Bounds on the spin states of a ligand-bridged pair of ions of spin 1/2 and 3/2

The cluster has five orbitals and six electrons, with model parameters in eV:
- ion A: orbital d₁ at ε = −1; U = 5
- ligand L: orbital p at ε = −4; U = 4
- ion B: orbitals d₁, d₂ and d₃ at ε = −7.8; U = 5, J = 0.8
Each atom has Σ εᵢnᵢ + U Σ nᵢ↑nᵢ↓, plus Kanamori's (U − 5J/2)nᵢnⱼ − 2J Sᵢ·Sⱼ + J(c†ᵢ↑c†ᵢ↓cⱼ↓cⱼ↑ + h.c.) for each pair of its orbitals. The hopping −t Σσ (c†ᵢσ cⱼσ + h.c.) has t = 1.5 for A(d₁)–L(p) and B(d₁)–L(p).

E(S) is this finite model's lowest energy with total spin S, measured from −20.6 eV, the rounded minimum without hopping. Which spin is lowest, and how much of the Hilbert space does a proof need?

Bounds are rounded outwards (lower ones down, upper ones up, after a tiny safety margin that can shift even round values). Differences and percentages come from the printed numbers.

Write n(s) for an atom with n electrons and spin s. The atomic multiplets used below are
- A: 0(0) at 0; 1(1/2) at −1; 2(0) at 3
- L: 0(0) at 0; 1(1/2) at −4; 2(0) at −4
- B: 2(1) at −13; 3(3/2) at −15.6; 3(1/2) at −13.2; 4(1) at −11.6; 4(0) at −10

Sort the states of spin S into classes by the multiplet on each atom. If a state's parts have lengths xₖ, then ⟨H⟩ ≥ Σ fₖxₖ² − 2Σ τₖₗxₖxₗ, where fₖ is class k's atomic energy and τₖₗ, for l < k, is the norm of the hopping between two classes. So this comparison matrix's lowest eigenvalue bounds E(S) from below. H also conserves the parity of the electron count in each of {A(d₁), L(p), B(d₁)}, B(d₂) and B(d₃), so each parity sector can have its own matrix, and E(S) is at least the least of their bounds. Numerically a lowest state lies in (even, odd, odd) for S = 1 and 2. There the matrix has nine classes for S = 1 and three classes for S = 2.

class | A L B | f | τ to earlier rows, S = 1 | τ to earlier rows, S = 2 | x² at the bound, S = 1 | true weight
1 | 1(1/2) 2(0) 3(3/2) | 0 | – | – | 0.675 | 0.764
2 | 1(1/2) 2(0) 3(1/2) | 2.4 | – | no such state | 0.043 | 0.001
3 | 1(1/2) 1(1/2) 4(1) | 4 | 1.50 to 1, 1.50 to 2 | 1.50 to 1 | 0.153 | 0.109
4 | 2(0) 1(1/2) 3(3/2) | 4 | 1.50 to 1 | 1.50 to 1 | 0.087 | 0.099
5 | 0(0) 2(0) 4(1) | 5 | 2.12 to 3 | no such state | 0.018 | 0.011
6 | 1(1/2) 1(1/2) 4(0) | 5.6 | 1.50 to 2 | no such state | 0.002 | <10⁻⁵
7 | 2(0) 1(1/2) 3(1/2) | 6.4 | 1.50 to 2 | no such state | 0.005 | 0.001
8 | 2(0) 2(0) 2(1) | 6.6 | 1.73 to 4, 1.22 to 7 | no such state | 0.006 | 0.006
9 | 2(0) 0(0) 4(1) | 12 | 2.12 to 3, 1.73 to 4, 1.22 to 7 | no such state | 0.011 | 0.009

With their entries unrounded, the matrices' lowest eigenvalues are at least −1.253 and −0.916. Next, keep all states below a cut in f. Alone they give an upper bound. Keeping their coupling to the rest, whose own block is replaced by floors from its comparison matrix, gives a lower bound. For S = 1 the cuts keep 1, 6, 24 and 36 of 45 states. The last row is a verified diagonalization, and the others took 0.1 s in all.

method | E(1) | E(2)
classes by charge alone | ≥ −1.630 | ≥ −0.916
classes by multiplet | ≥ −1.389 | ≥ −0.916
classes by multiplet and parity | ≥ −1.253 | ≥ −0.916
cut at 1 eV | [−1.253, 0.001] | [−0.916, 0.001]
cut at 3 eV | [−1.253, 0.001] | [−0.916, 0.001]
cut at 6 eV | [−1.103, −0.961] | [−0.916, −0.915]
cut at 10 eV | [−1.098, −0.995] | [−0.916, −0.915]
all states | [−1.0973, −1.0972] | [−0.9155, −0.9154]

For S = 1 the multiplet bound in the sector shown misses the last row's upper end by 0.1558 eV, or 14% of |E(1)|, which measures the gain from hopping. Making the true state's couplings between classes all negative changes nothing, so the slack comes from its parts not attaining the norms and floors. The ground state is a triplet, as the same diagonalization puts the spins not shown at or above 0.85 eV, and the quintet is 181.7 to 181.9 meV higher. Given its upper bound, the rows down to classes by charge alone already exclude the other spin shown.

With every hopping scaled, the bound by multiplet and parity and a numerical eigenvector give these brackets.

factor | E(1) | E(2) | width/|E(1)|
0.25 | [−0.07102, −0.07020] | [−0.06912, −0.06911] | 1.2%
0.5 | [−0.293, −0.279] | [−0.26385, −0.26384] | 5.0%
1.5 | [−2.827, −2.384] | [−1.75833, −1.75832] | 19%
2 | [−4.719, −4.006] | [−2.69042, −2.69041] | 18%